Thermal correlation of the spin-½ transverse-field Ising antiferromagnet on the kagome lattice with two types of bond at T = 5

The infinite kagome lattice has sites A, B and C in each cell (x,y). With a bare letter meaning cell 0, the bonds of type 1 are the translates of A–B, A–C and B–C; those of type 2 are the translates of A–B(−1,0), A–C(0,−1) and B–C(1,−1). Each site has Pauli matrices X, Y, Z, and H is the sum of XᵢXⱼ over bonds of type 1, (1/2) XᵢXⱼ over bonds of type 2 and −2 Zᵢ over sites. Bound ⟨X₁X₂⟩, where spin 1 is on A and spin 2 is on B, in any equilibrium state at temperature T = 5 that has all of H's symmetries.

Bounds are rounded outwards (lower ones down, upper ones up), unless marked "about". Gaps come from the printed numbers.

In equilibrium no local operator a can lower the free energy, which gives the energy–entropy balance ⟨a†[H,a]⟩/T ≥ ⟨a†a⟩ ln(⟨a†a⟩/⟨aa†⟩). The right side is convex, and so at least its tangent (1 + t)⟨a†a⟩ − c⟨aa†⟩ whenever c ≥ eᵗ.

Number the nearby sites 3 = C, 4 = B(−1,0), 5 = C(0,−1), 6 = A(1,0), 7 = C(1,−1). Then [H, X₁] = −4iY₁ and [H, Z₁] = −2iY₁X₂ − 2iY₁X₃ − iY₁X₄ − iY₁X₅, and so on. Symmetry, with complex conjugation, reduces the averages needed below to m₁ = ⟨X₁X₂⟩, m₂ = ⟨Y₁Y₂⟩, m₃ = ⟨Z₁Z₂⟩, m₄ = ⟨X₁X₄⟩, m₅ = ⟨X₂X₄⟩, m₆ = ⟨X₂X₅⟩, m₇ = ⟨Z₁⟩, m₈ = ⟨X₁X₂Z₃⟩, m₉ = ⟨Z₁X₂X₄⟩ and m₁₀ = ⟨Z₁X₂X₅⟩. Each inequality is scaled to whole numbers.

For a lower bound:
The positive operator (1 + X₂X₃)(1 + X₁X₃) gives 1 + 3m₁ ≥ 0.
So m₁ ≥ −1/3.

For an upper bound:
a = Z₂ + iX₁Y₂ − iY₁X₂ − Z₁ has ⟨a†a⟩ = 4 + 4m₁ + 4m₂ − 4m₃, ⟨aa†⟩ = 4 − 4m₁ − 4m₂ − 4m₃ and ⟨a†[H,a]⟩ = −8 − 24m₁ − 8m₂ + 8m₃ − 8m₄ − 4m₅ − 4m₆, and with t = 1/8, c = 17/15 gives −47 − 415m₁ − 319m₂ + 47m₃ − 48m₄ − 24m₅ − 24m₆ ≥ 0.
a = Z₂ + iX₁Y₂ + Z₁ has ⟨a†a⟩ = 3 + 2m₁ − 2m₂ + 2m₃, ⟨aa†⟩ = 3 − 2m₁ + 2m₂ + 2m₃ and ⟨a†[H,a]⟩ = −4 − 16m₁ + 4m₂ − 4m₃ − 6m₄ − 2m₅ − 2m₆ + 8m₇, and with t = 1/4, c = 9/7 gives −97 − 1158m₁ + 822m₂ − 102m₃ − 168m₄ − 56m₅ − 56m₆ + 224m₇ ≥ 0.
a = X₂ − iY₂ − X₁Z₂ has ⟨a†a⟩ = 3 + 2m₁ + 2m₇, ⟨aa†⟩ = 3 − 2m₁ − 2m₇ and ⟨a†[H,a]⟩ = 4 − 8m₁ + 4m₂ − 4m₄ − 2m₅ − 2m₆ + 10m₇ − 2m₈ − m₉ − m₁₀, and with t = 1/2, c = 5/3 gives 39 − 238m₁ + 24m₂ − 24m₄ − 12m₅ − 12m₆ − 130m₇ − 12m₈ − 6m₉ − 6m₁₀ ≥ 0.
The positive operator (1 + X₂X₅)(1 + X₁X₅) gives 1 + m₁ + m₄ + m₆ ≥ 0.
The positive operator (1 + X₂X₄)(1 + X₁X₄) gives 1 + m₁ + m₄ + m₅ ≥ 0.
Added with weights 8, 3, 5, 397, 397, these make 322 − 7190m₁ + 34m₂ + 70m₃ − 214m₄ − 23m₅ − 23m₆ + 22m₇ − 60m₈ − 30m₉ − 30m₁₀ ≥ 0. As no m exceeds 1 in size, m₁ ≤ 414/3595, about 0.115.

Imposing this for every a on k connected sites, at 12 equally spaced t up to ±1.1, with stationarity and positive density matrices on k + 1 sites, is a semidefinite program. Gaps are relative to the size of the last interval's midpoint, −0.148.
k | shapes of k sites | unknown averages | m₁ ≥ | m₁ ≤ | gap | time
1 | 1 | 7 | −0.981 | 0.468 | 979% | 0.07 s
2 | 2 | 33 | −0.290 | −0.086 | 138% | 0.2 s
3 | 4 | 262 | −0.174 | −0.122 | 35% | 6 s

At k = 3, the range is [−0.334, 0.848] without the balance inequalities, [−0.252, −0.119] with only the negative t, [−0.176, −0.102] with only the positive t, and [−0.179, −0.118] with four t up to ±0.9. Leaving out stationarity gives [−0.185, −0.104]. At other temperatures, with the t spaced to suit, it is [−0.050, −0.044] at T = 20, [−0.098, −0.079] at T = 10, [−0.228, −0.151] at T = 5/2 and [−0.221, −0.155] at T = 5/4.